The order of the low levels of He₄H₂⁸⁺ (regular hexagon, R = 1.25 bohr)

Two electrons move in the continuum around fixed nuclei: He(1), He(2), H(1), He(3), He(4) and H(2) go round a regular hexagon of side R, where R = 1.25. In atomic units Ĥ = h₁ + h₂ + 1/r₁₂, with h = −∇²/2 − 2/r_He(1) − 2/r_He(2) − 1/r_H(1) − 2/r_He(3) − 2/r_He(4) − 1/r_H(2). Energies omit the nuclear repulsion, 4·2/1.25 + 2·4/1.25 + 4·2/2.165 + 2·4/2.165 + 1/2.5 + 2·4/2.5 ≈ 23.790. The point group is D2h, with He(1) at (−0.63, −1.08, 0) and H(1) at (1.25, 0, 0) and the others placed by symmetry. Levels are numbered 1¹Ag, 2¹Ag, … in each sector. How much of their order can be proved?

Bounds are rounded outwards (lower ones down, upper ones up). Gaps come from the printed numbers.

The states of h below −2.51 are counted by the eigenvalues above 1 of its Birman–Schwinger kernel. Expanding that in 1710 Sturmians, with a bound on the rest, shows that eigenvalue number 24 is at most 0.974, so there are only 23: 6×ag + 4×b₂u + 4×b₃u + 2×b₁g + 4×b₁u + b₃g + b₂g + au. Gaussian orbitals |i⟩ approximate those, and b₃u more allow for correlation. Bounds on their residuals prove h ≥ Σ eᵢ|i⟩⟨i| − 2.51(1 − P), where P projects on all 24. These are the main ones used below, with their radius about the centre of charge, their mean inverse distance from each kind of centre (which shows where they sit) and their e:

orbital | √⟨r²⟩ | ⟨1/r_He(1)⟩ | ⟨1/r_H(1)⟩ | e
1ag | 1.20 | 0.94 | 0.72 | −7.292
1b₂u | 1.33 | 1.01 | 0.63 | −6.834
1b₃u | 1.36 | 0.88 | 0.84 | −6.158
1b₁g | 1.46 | 1.01 | 0.65 | −5.603
2ag | 1.4 | 0.78 | 0.81 | −4.986
1b₁u | 1.5 | 0.64 | 0.62 | −4.698
3ag | 1.7 | 0.63 | 0.80 | −4.289

Without repulsion a configuration has its bare energy, the sum of its e. A state with an electron outside P is only known to lie above −7.292 − 2.51 = −9.802, a ceiling on every bound from these orbitals. Bazley's projection restores part of the repulsion: by Cauchy–Schwarz, 1/r₁₂ is at least the operator that is (Q r₁₂ Q)⁻¹ on a set Q of configurations and 0 elsewhere, so that replacement lowers every level. Here Q holds all 576 products, and the true Ĥ in the same space gives upper bounds (33 s). Each gap is relative to the level's distance below the one-electron ion at −7.291.

level | leading configuration (uncertified) | its bare energy | lower | upper | gap
1¹Ag | (1ag)² 91% | −7.292 − 7.292 = −14.584 | −13.878 | −13.850 | 0.43%
1³B₂u | 1ag 1b₂u over 99% | −7.292 − 6.834 = −14.126 | −13.625 | −13.615 | 0.16%
1¹B₂u | 1ag 1b₂u 96% | −7.292 − 6.834 = −14.126 | −13.165 | −13.065 | 1.7%
1³B₃u | 1ag 1b₃u 98% | −7.292 − 6.158 = −13.450 | −12.897 | −12.881 | 0.29%
2¹Ag | (1b₂u)² 87% | −6.834 − 6.834 = −13.668 | −12.893 | −12.815 | 1.4%
1¹B₃u | 1ag 1b₃u 90% | −7.292 − 6.158 = −13.450 | −12.690 | −12.640 | 0.93%
1¹B₁g | 1b₂u 1b₃u 57% | −6.834 − 6.158 = −12.992 | −12.509 | −12.499 | 0.19%
1³B₁g | 1b₂u 1b₃u 77% | −6.834 − 6.158 = −12.992 | −12.433 | −12.416 | 0.33%
2³B₁g | 1ag 1b₁g 77% | −7.292 − 5.603 = −12.895 | −12.266 | −12.230 | 0.73%
2³B₃u | 1b₂u 1b₁g 97% | −6.834 − 5.603 = −12.437 | −11.883 | −11.853 | 0.66%
2¹B₁g | 1ag 1b₁g 55% | −7.292 − 5.603 = −12.895 | −11.880 | −11.715 | 3.7%
3¹Ag | (1b₃u)² 81% | −6.158 − 6.158 = −12.316 | −11.687 | −11.635 | 1.2%
1³Ag | 1ag 2ag 99% | −7.292 − 4.986 = −12.278 | −11.680 | −11.647 | 0.76%
2¹B₃u | 1b₂u 1b₁g 80% | −6.834 − 5.603 = −12.437 | −11.591 | −11.466 | 3.0%
4¹Ag | 1ag 2ag 84% | −7.292 − 4.986 = −12.278 | −11.531 | −11.438 | 2.2%
1³B₁u | 1ag 1b₁u 98% | −7.292 − 4.698 = −11.990 | −11.420 | −11.396 | 0.58%
1¹B₁u | 1ag 1b₁u 96% | −7.292 − 4.698 = −11.990 | −11.337 | −11.290 | 1.2%
2³B₂u | 1b₃u 1b₁g 69% | −6.158 − 5.603 = −11.761 | −11.321 | −11.304 | 0.42%
3³B₂u | 1b₂u 2ag 68% | −6.834 − 4.986 = −11.820 | −11.228 | −11.193 | 0.90%
2¹B₂u | 1b₂u 2ag 88% | −6.834 − 4.986 = −11.820 | −11.123 | −11.040 | 2.2%
2³Ag | 1ag 3ag 98% | −7.292 − 4.289 = −11.581 | −11.028 | −10.996 | 0.86%

The same calculation puts every other level at −10.986 or above, so exactly 11·1 + 10·3 = 41 states lie lower, counting each level's spin and spatial degeneracy. The proved order is 1¹Ag < 1³B₂u < 1¹B₂u < {1³B₃u, 2¹Ag} < 1¹B₃u < 1¹B₁g < 1³B₁g < 2³B₁g < {2³B₃u, 2¹B₁g} < {3¹Ag, 1³Ag} < {2¹B₃u, 4¹Ag} < 1³B₁u < {1¹B₁u, 2³B₂u} < 3³B₂u < 2¹B₂u < 2³Ag, with overlapping enclosures in braces. Repulsion puts 1³Ag below 2¹B₃u, although 1ag 2ag starts 0.159 above 1b₂u 1b₁g.

Separate Temple–Lehmann bounds with correlated Gaussians narrow 1¹Ag to [−13.854617, −13.853798], 1³B₂u to [−13.6165069, −13.6164847], 1¹B₂u to [−13.0811199, −13.0810699], 1³B₁g to [−12.41789, −12.41770] and 2³B₁g to [−12.23478, −12.23456].

Where one configuration makes up at least half of both a triplet and a singlet of the same symmetry, the best of these enclosures test Hund's rule. The means are those of the pure configuration in each spin:

configuration | levels | ⟨r₁₂⟩ | ⟨1/r₁₂⟩ | singlet − triplet | lower level
1ag 1b₂u | 1³B₂u, 1¹B₂u | 2.12, 1.15 | 0.517, 1.15 | [0.5353648, 0.5354370] | triplet
1ag 1b₃u | 1³B₃u, 1¹B₃u | 1.93, 1.42 | 0.589, 0.953 | [0.191, 0.257] | triplet
1b₂u 1b₃u | 1³B₁g, 1¹B₁g | 1.81, 1.71 | 0.626, 0.866 | [−0.09130, −0.08111] | singlet
1ag 1b₁g | 2³B₁g, 2¹B₁g | 1.79, 1.68 | 0.634, 0.907 | [0.35456, 0.51978] | triplet
1b₂u 1b₁g | 2³B₃u, 2¹B₃u | 2.03, 1.57 | 0.584, 0.990 | [0.262, 0.417] | triplet
1ag 2ag | 1³Ag, 4¹Ag | 1.77, 1.67 | 0.646, 0.851 | [0.116, 0.242] | triplet
1ag 1b₁u | 1³B₁u, 1¹B₁u | 1.87, 1.67 | 0.615, 0.756 | [0.059, 0.130] | triplet
1b₂u 2ag | 3³B₂u, 2¹B₂u | 2.00, 1.60 | 0.606, 0.844 | [0.070, 0.188] | triplet